Bounds on He₄H⁷⁺ (square pyramid, R = 1.25 bohr) carried over from other molecules

Two electrons move in the continuum around fixed nuclei: H is the apex of a square pyramid with every edge R, and He(1), He(2), He(3) and He(4) go round its base, where R = 1.25. In atomic units Ĥ = h₁ + h₂ + 1/r₁₂, with h = −∇²/2 − 1/r_H − 2/r_He(1) − 2/r_He(2) − 2/r_He(3) − 2/r_He(4). Energies omit the nuclear repulsion, 4·2/1.25 + 4·4/1.25 + 2·4/1.768 ≈ 23.725. The point group is C4v, with H at (0, 0, 0.79) and He(1) at (0.88, 0, −0.10) and the others placed by symmetry. How well do certified results for other charges and sizes bound the energy E of its lowest singlet and triplet, with no new integral?

Bounds are rounded outwards (lower ones down, upper ones up), with L/κ and its weighted sum rounded down and the cost of missing charge up. Percentages come from the printed numbers.

Let another molecule have the certified lower bound L, and fit on some of these centres when enlarged κ times. Scaling gives κT − ΣZ/r + 1/r₁₂ ≥ L/κ with its charges Z, where T is the kinetic energy. Averaging over equivalent placings shares those charges out. From a library of solved molecules of comparable charge and size, a linear program picks some, with weights w that use no more repulsion than Ĥ has (Σw ≤ 1), and leave a share t = 1 − Σwκ ≥ 0 of T. If charges totalling z are missing once w is rounded down, they and tT are bounded like a hydrogenic atom, which costs z²/t for singlets and 5z²/(8t) for triplets. Then E is at least Σ wL/κ less that cost. Each row names a molecule, its charges and the centres that it is put on, and κ is the first two centres' distance here over that in the molecule (rounded up if irrational).

singlets of diatomics | L | κ | Z at H | Z at He(1) | L/κ | w
Li₂⁴⁺ (3, 3) on H, He(1) | −11.539 | 1.25/2 = 0.625 | 3 | 0.75 | −18.463 | 0.101
Li₂⁴⁺ (3, 3) on He(1), He(3) | −10.670 | 1.767767/3 ≈ 0.58926 | 0 | 1.5 | −18.108 | 0.282
Be₂⁶⁺ (4, 4) on H, He(1) | −20.757 | 1.25/1.5 = 5/6 | 4 | 1 | −24.909 | 0.173
C₂¹⁰⁺ (6, 6) on He(1), He(3) | −44.857 | 1.767767/1.25 ≈ 1.41422 | 0 | 3 | −31.719 | 0.442
weighted sum |  | 74891117/75000000 | 0.995 | 1.99775 | −25.3003 | 0.998

With z = 0.005 + 4·0.00225 and t = 108883/75000000, E ≥ −25.3003 − 0.1351 = −25.4354.

singlets of up to four centres | L | κ | Z at H | Z at He(1) | L/κ | w
Be₃¹⁰⁺ (4, 4, 4) on He(1), H, He(3) | −36.390 | 1.25/0.8 = 1.5625 | 4 | 2 | −23.290 | 0.25
He₄⁶⁺ (2, 2, 2, 2) on He(1), He(2), He(3), He(4) | −13.588 | 1.25/1.25 = 1 | 0 | 2 | −13.588 | 0.375
He₄⁶⁺ (2, 2, 2, 2) on He(1), He(2), He(3), He(4) | −9.692 | 1.25/2 = 0.625 | 0 | 2 | −15.508 | 0.375
weighted sum |  | 1 | 1 | 2 | −16.7335 | 1

No charge is missing, so E ≥ −16.7335.

singlets of up to five centres | L | κ | Z at H | Z at He(1) | L/κ | w
He₅⁸⁺ (2, 2, 2, 2, 2) on H, He(1), He(2), He(3), He(4) | −17.819 | 1.25/1.25 = 1 | 2 | 2 | −17.819 | 0.5
He₄⁶⁺ (2, 2, 2, 2) on He(1), He(2), He(3), He(4) | −13.588 | 1.25/1.25 = 1 | 0 | 2 | −13.588 | 0.5
weighted sum |  | 1 | 1 | 2 | −15.7035 | 1

No charge is missing, so E ≥ −15.7035. From above, the library's best singlet trial function for this shape, that of H₅³⁺ (1, 1, 1, 1, 1) on H, He(1), He(2), He(3), He(4), with κ = 0.625, has T ≤ 1.222, 1/r₁₂ ≤ 0.573 and Σ1/r ≥ 1.529 at H and 1.314 at He(1)/He(2)/He(3)/He(4), so E ≤ 1.222/0.625² + (0.573 − 1.529 − 8·1.314)/0.625 ≤ −15.220.

triplets of diatomics | L | κ | Z at H | Z at He(1) | L/κ | w
Li₂⁴⁺ (3, 3) on H, He(1) | −11.508 | 1.25/2 = 0.625 | 3 | 0.75 | −18.413 | 0.333
Li₂⁴⁺ (3, 3) on He(1), He(3) | −10.670 | 1.767767/3 ≈ 0.58926 | 0 | 1.5 | −18.108 | 0.166
C₂¹⁰⁺ (6, 6) on He(1), He(3) | −44.837 | 1.767767/1.25 ≈ 1.41422 | 0 | 3 | −31.705 | 0.442
C₂¹⁰⁺ (6, 6) on He(1), He(3) | −43.352 | 1.767767/1.5 ≈ 1.17852 | 0 | 3 | −36.786 | 0.057
weighted sum |  | 0.99820304 | 0.999 | 1.99575 | −25.2479 | 0.998

With z = 0.001 + 4·0.00425 and t = 0.00179696, E ≥ −25.2479 − 0.1127 = −25.3606.

triplets of up to four centres | L | κ | Z at H | Z at He(1) | L/κ | w
Be₃¹⁰⁺ (4, 4, 4) on He(1), H, He(3) | −34.012 | 1.25/0.8 = 1.5625 | 4 | 2 | −21.768 | 0.25
He₄⁶⁺ (2, 2, 2, 2) on He(1), He(2), He(3), He(4) | −12.495 | 1.25/1.25 = 1 | 0 | 2 | −12.495 | 0.375
He₄⁶⁺ (2, 2, 2, 2) on He(1), He(2), He(3), He(4) | −9.382 | 1.25/2 = 0.625 | 0 | 2 | −15.012 | 0.375
weighted sum |  | 1 | 1 | 2 | −15.7572 | 1

No charge is missing, so E ≥ −15.7572.

triplets of up to five centres | L | κ | Z at H | Z at He(1) | L/κ | w
He₅⁸⁺ (2, 2, 2, 2, 2) on H, He(1), He(2), He(3), He(4) | −16.246 | 1.25/1.25 = 1 | 2 | 2 | −16.246 | 0.5
He₄⁶⁺ (2, 2, 2, 2) on He(1), He(2), He(3), He(4) | −12.495 | 1.25/1.25 = 1 | 0 | 2 | −12.495 | 0.5
weighted sum |  | 1 | 1 | 2 | −14.3705 | 1

No charge is missing, so E ≥ −14.3705. From above, the library's best triplet trial function for this shape, that of He₅⁸⁺ (2, 2, 2, 2, 2) on H, He(1), He(2), He(3), He(4), with κ = 1, has T ≤ 5.295, 1/r₁₂ ≤ 0.750 and Σ1/r ≥ 2.202 at H and 2.235 at He(1)/He(2)/He(3)/He(4), so E ≤ 5.295 + (0.750 − 2.202 − 8·2.235) ≤ −14.037.

Solving this system directly shows the losses. In brackets is each bound's distance from the direct upper bound, relative to the ionization energy (the ion's ground energy, from a separate trial function, less this level's upper bound: −8.276 + 15.512 = 7.236 for ¹A₁, −8.276 + 14.256 = 5.980 for ³E):

spin | direct enclosure | direct, without electron repulsion | carried lower bounds | carried upper bound
singlet | [−15.5124420, −15.5124006] | −16.554 (14%) | −25.4354 (137%), −16.7335 (17%), −15.7035 (2.6%) | −15.220 (4.0%)
triplet | [−14.256998, −14.256794] | −14.987 (12%) | −25.3606 (186%), −15.7572 (25%), −14.3705 (1.9%) | −14.037 (3.7%)

The carried bounds alone put the triplet at least 0.8495 above the singlet.